Checking a proposed bound for the XYZ model on a star with three arms

Each site has a spin ½ with Pauli matrices X, Y, Z, and a string is a product of these. A bound on the lowest eigenvalue E₀ is claimed by adding the numbered lines. Is the proof sound, and is the claim true?
  H = X₁X₂ + X₁X₃ + X₁X₄ + 2Y₁Y₂ + 2Y₁Y₃ + 2Y₁Y₄ + Z₁Z₂ + Z₁Z₃ + Z₁Z₄
    (1) X₁X₃ + 2Y₁Y₃ + Z₁Z₃ ≥ −2, as the strings commute, and their product keeps the three terms from all being negative
    (2) X₁X₂ + Z₁Z₄ ≥ −√2, as these anticommute
    (3) Z₁Z₂ + 2Y₁Y₄ ≥ −√5, as these anticommute
    (4) 2Y₁Y₂ + X₁X₄ ≥ −√5, as these anticommute
    Claim: E₀ ≥ −2 − √2 − 2√5

Proved bounds are rounded outwards (lower ones down, upper ones up). Percentages come from the rounded numbers as printed.

Line by line:
(1) (X₁X₃)(Y₁Y₃) = −Z₁Z₃, so when the first two terms are negative the third is negative too. The least value is −4, not −2.
(2) (X₁X₂ + Z₁Z₄)² = 2, so the minimum is −√2.
(3) (Z₁Z₂ + 2Y₁Y₄)² = 5, so the minimum is −√5.
(4) (2Y₁Y₂ + X₁X₄)² = 5, so the minimum is −√5.
The left sides add up to H. With line (1) corrected, the argument proves only E₀ ≥ −4 − √2 − √5 − √5 = −4 − √2 − 2√5 ≥ −9.8864, against the claimed −2 − √2 − 2√5 ≈ −7.8863.

For an upper bound, start from the uniform mixture with Y₁Y₂ = Y₁Y₃ = Y₁Y₄ = −1. With c = cos θ and s = sin θ, U = exp(iθG/2) has U†PU = cP + i·sPG if P anticommutes with G. Apply U in turn for
  G = X₁Z₂Y₄, c₁ = 15/17, s₁ = −8/17
  G = Z₁Y₂X₃, c₂ = 12/13, s₂ = 5/13
  G = Z₁Y₃X₄, c₃ = 12/13, s₃ = 5/13
Only products of the fixed strings have nonzero means in the starting state, so ⟨X₁X₂⟩ = s₁c₃ = −96/221, ⟨X₁X₃⟩ = −s₂ = −5/13, ⟨X₁X₄⟩ = −c₁s₃ = −75/221, ⟨Y₁Y₂⟩ = −c₂c₃ = −144/169, ⟨Y₁Y₃⟩ = −c₁c₃ = −180/221, ⟨Y₁Y₄⟩ = −c₁c₂ = −180/221, ⟨Z₁Z₂⟩ = s₁c₂ = −96/221, ⟨Z₁Z₃⟩ = −c₁s₂c₃ = −900/2873, ⟨Z₁Z₄⟩ = −c₂s₃ = −60/169. This gives ⟨H⟩ = −96/221 − 5/13 − 75/221 + 2·(−144/169) + 2·(−180/221) + 2·(−180/221) − 96/221 − 900/2873 − 60/169 ≤ −7.2231. That does not contradict the claim.

On any set of mutually anticommuting strings P, Σ⟨P⟩² ≤ 1, because the operator Σ⟨P⟩P has the mean Σ⟨P⟩² and squares to that same number. These inequalities can be added with weights. The weighted sets
  1 × {X₁X₄, Y₁Y₂, Z₁Z₃}
  1 × {X₁X₂, Y₁Y₃, Z₁Z₄}
  1 × {X₁X₃, Y₁Y₄, Z₁Z₂}
add up to ⟨X₁X₂⟩² + ⟨X₁X₃⟩² + ⟨X₁X₄⟩² + ⟨Y₁Y₂⟩² + ⟨Y₁Y₃⟩² + ⟨Y₁Y₄⟩² + ⟨Z₁Z₂⟩² + ⟨Z₁Z₃⟩² + ⟨Z₁Z₄⟩² ≤ 3. By Cauchy–Schwarz, with each squared coupling divided by its coefficient in that sum,
  ⟨H⟩² ≤ 3·(1 + 1 + 1 + 4 + 4 + 4 + 1 + 1 + 1) = 54,
so E₀ ≥ −3√6 ≥ −7.3485. The claim is true, though its proof was not sound.

Hence −7.3485 ≤ E₀ ≤ −7.2231, a gap of 1.7% of the trial energy's depth below the spectrum's mean (at 0). Numerically (uncertified) E₀ ≈ −7.2915, so the upper bound has 55% of the slack.